Exactly solvable pieces for the spin-3/2 Heisenberg model on a 1/2-depleted face-centred cubic lattice, J = (1, 1/4, 1)

Spins 3/2 sit on an infinite face-centred cubic lattice with 1/2 of its sites removed. Its 3D cell has four sites (A1, A2, B1, B2), and B1(0,0,1) is B1 shifted by (0,0,1) cells. Each cell's eleven bonds form three symmetry classes:
class 1, J₁ = 1: A1–B1, A1–B1(0,0,1), A1–B2, A1–B2(−1,0,0), A2–B1, A2–B1(1,0,0), A2–B2, A2–B2(0,0,−1) (making sheets)
class 2, J₂ = 1/4: B1–B2(−1,1,0) (making dimers)
class 3, J₃ = 1: A1–A2, A1–A2(−1,0,1) (making chains)
H = Σ J Sᵢ·Sⱼ counts each bond once, with ħ = 1. Bound the ground-state energy per site, e.

Decimal bounds are rounded outwards (lower ones down, upper ones up). Gaps and percentages come from the printed numbers.

Let cₖ be the mean of ⟨S·S⟩ over class k. The classes have 2, 1/4 and 1/2 bonds per site, so e = 2c₁ + (1/16)c₂ + (1/2)c₃. An operator inequality on a small piece, averaged over its symmetry copies, constrains c₁, c₂ and c₃ in any state. Minimizing e under such constraints gives a lower bound. A piece's sites are numbered as listed, and a sum of spins shares its letter with its quantum number.

Single bonds allow −15/4 ≤ c₁, c₂, c₃ ≤ 9/4, so e ≥ −615/64, with the optimum c = (−15/4, −15/4, −15/4).

Stars.
(a) On the four-arm star {A1, B1, B2, B1(0,0,1), B2(−1,0,0)}, K = S₂+S₃+S₄+S₅ and T = S₁+K give S₁·K = (1/2)T(T+1) − (1/2)K(K+1) − 15/8, with minimum −21/2 at (K, T) = (6, 9/2) (next −9 at (5, 7/2), then −15/2 at (4, 5/2)). Its four bonds of class 1 give 4c₁ ≥ −21/2, which the last optimum's −15 violates.
(b) On the five-arm star {B1, A1, A2, A1(0,0,−1), A2(−1,0,0), B2(−1,1,0)}, K = S₂+…+S₆ and T = S₁+K give S₁·K = (1/2)T(T+1) − (1/2)K(K+1) − 15/8, with minimum −51/4 at (K, T) = (15/2, 6) (next −45/4 at (13/2, 5), then −39/4 at (11/2, 4)). Its bonds 1–2, 1–3, 1–4, 1–5 (class 1) and 1–6 (class 2) give 4c₁ + c₂ ≥ −51/4, which the last optimum's −75/4 violates.
(c) On the six-arm star {A1, A2, B1, B2, B1(0,0,1), B2(−1,0,0), A2(−1,0,1)}, K = S₂+…+S₇ and T = S₁+K give S₁·K = (1/2)T(T+1) − (1/2)K(K+1) − 15/8, with minimum −15 at (K, T) = (9, 15/2) (next −27/2 at (8, 13/2), then −12 at (7, 11/2)). Its bonds 1–3, 1–4, 1–5, 1–6 (class 1) and 1–2, 1–7 (class 3) give 4c₁ + 2c₃ ≥ −15, which the last optimum's −45/2 violates.
By (a), (b) and (c), e = (3/16)(4c₁) + (1/16)(4c₁ + c₂) + (1/4)(4c₁ + 2c₃) ≥ −63/32 − 51/64 − 15/4 = −417/64, now at c = (−21/8, −9/4, −9/4).

Simplices.
(d) On the triangle {A1, A2, B2}, T = S₁+S₂+S₃ gives S₁·S₂ + S₁·S₃ + S₂·S₃ = (1/2)T(T+1) − 45/8, with minimum −21/4 at T = 1/2 (next −15/4 at 3/2, then −5/4 at 5/2). Its bonds 1–3, 2–3 (class 1) and 1–2 (class 3) give 2c₁ + c₃ ≥ −21/4, which the last optimum's −15/2 violates.
By (a), (b) and (d), e = (3/16)(4c₁) + (1/16)(4c₁ + c₂) + (1/2)(2c₁ + c₃) ≥ −63/32 − 51/64 − 21/8 = −345/64, now at c = (−21/8, −9/4, 0).

Complete multipartite pieces gain nothing, as c = (−21/8, −9/4, 0) still satisfies the one inequality kept for these pieces: 4c₁ ≥ −12, from equal weights on the square {A1, A2, B1, B2} (opposite corners first).

Pieces with weighted inner bonds.
(e) On the bow tie {B1, A1, A2, A1(0,0,−1), A2(−1,0,0)}, K = S₂+S₃, L = S₄+S₅, M = K+L and T = S₁+M give 2S₁·M + S₄·S₅ + S₂·S₃ = T(T+1) − M(M+1) + (1/2)L(L+1) + (1/2)K(K+1) − 45/4, with minimum −33/2 at (K, L, M, T) = (2, 2, 4, 5/2), (2, 3, 5, 7/2) and (3, 3, 6, 9/2) (next −31/2 at (1, 2, 3, 3/2) and (1, 3, 4, 5/2)), up to swapping like groups of sites. Its bonds 1–2, 1–3, 1–4, 1–5 (class 1) and 2–3, 4–5 (class 3), counted with their weights, give 8c₁ + 2c₃ ≥ −33/2, which the last optimum's −21 violates.
(f) On the 6-site piece {B1, B2(−1,1,0), A1, A2, A1(0,0,−1), A2(−1,0,0)}, K = S₃+S₄, L = S₅+S₆, M = S₂+K+L and T = S₁+M give 2S₁·M + S₅·S₆ + S₃·S₄ = T(T+1) − M(M+1) + (1/2)L(L+1) + (1/2)K(K+1) − 45/4, with minimum −21 at (K, L, M, T) = (2, 2, 11/2, 4), (2, 3, 13/2, 5) and (3, 3, 15/2, 6) (next −20 at (1, 2, 9/2, 3) and (1, 3, 11/2, 4)), up to swapping like groups of sites. Its bonds 1–3, 1–4, 1–5, 1–6 (class 1), 1–2 (class 2) and 3–4, 5–6 (class 3), counted with their weights, give 8c₁ + 2c₂ + 2c₃ ≥ −21, which the last optimum's −51/2 violates.
By (e) and (f), e = (7/32)(8c₁ + 2c₃) + (1/32)(8c₁ + 2c₂ + 2c₃) ≥ −231/64 − 21/32 = −273/64, now at c = (−21/8, −9/4, 9/4).

Trial states give upper bounds.
Put B1 and B2 down and A1 and A2 up, reversing with each step along the second axis. Then 8 of 8, 1 of 1 and 0 of 2 bonds are antiparallel, so c = (−9/4, −9/4, 9/4) and e ≤ −225/64 < −3.5156.
On each antiparallel bond of class 1, with i up and j down, now apply exp(−2iθ SˣᵢSʸⱼ), and write s = sin θ, u = cos θ. These gates commute, and a partner of spin S shortens a site's mean spin by u^(2S). Summing 2S over a site's partners gives m = 12. With g = uᵐ⁻¹, a gated bond's ⟨S·S⟩ is multiplied by gᵢgⱼ + s(gᵢ + gⱼ), and any other's by u^(2S) for each partner that its ends don't share:
  c₁ = −(9/4)u²² − (9/2)su¹¹
  c₂ = −(9/4)u²⁴
  c₃ = (9/4)u¹²
At s = 0.1, c ≈ (−2.4403, −1.9944, 2.1183) and e ≤ −3.9461.

Each row keeps the pieces above it, except in the last column. Gaps run from the exact fractions above to the −3.9461 of the gated state, relative to its magnitude.
pieces added | inequalities kept for these pieces (the strongest for each left side) | e ≥ | gap | e ≥ from these and single bonds
single bonds | 6 | −9.6094 | 144% | −9.6094
stars | 10 | −6.5157 | 65% | −6.5157
simplices | 1 | −5.3907 | 37% | −6.6094
complete multipartite pieces | 1 | −5.3907 | 37% | −8.1094
pieces with weighted inner bonds | 69 | −4.2657 | 8.1% | −4.2657
The last column also rests on:
  for simplices, e = c₁ + (1/16)c₂ + (1/2)(2c₁ + c₃) ≥ −15/4 − 15/64 − 21/8 = −423/64
  for complete multipartite pieces, e = (1/16)c₂ + (1/2)c₃ + (1/2)(4c₁) ≥ −15/64 − 15/8 − 6 = −519/64
Of the inequalities kept in all rows together, 74 aren't printed above, as no bound in the table needs them.

So −4.2657 ≤ e ≤ −3.9461. The gated state leaves slack 1.2142 in (e) and 1.7254 in (f). Multiplied by 7/32 and 1/32, that is 83% and 17% of the gap of 0.3196. With e ≤ −3.9461, single bonds and the lettered inequalities force −2.625 ≤ c₁ ≤ −1.134; c₂ ≥ −2.981; c₃ ≥ −2.981.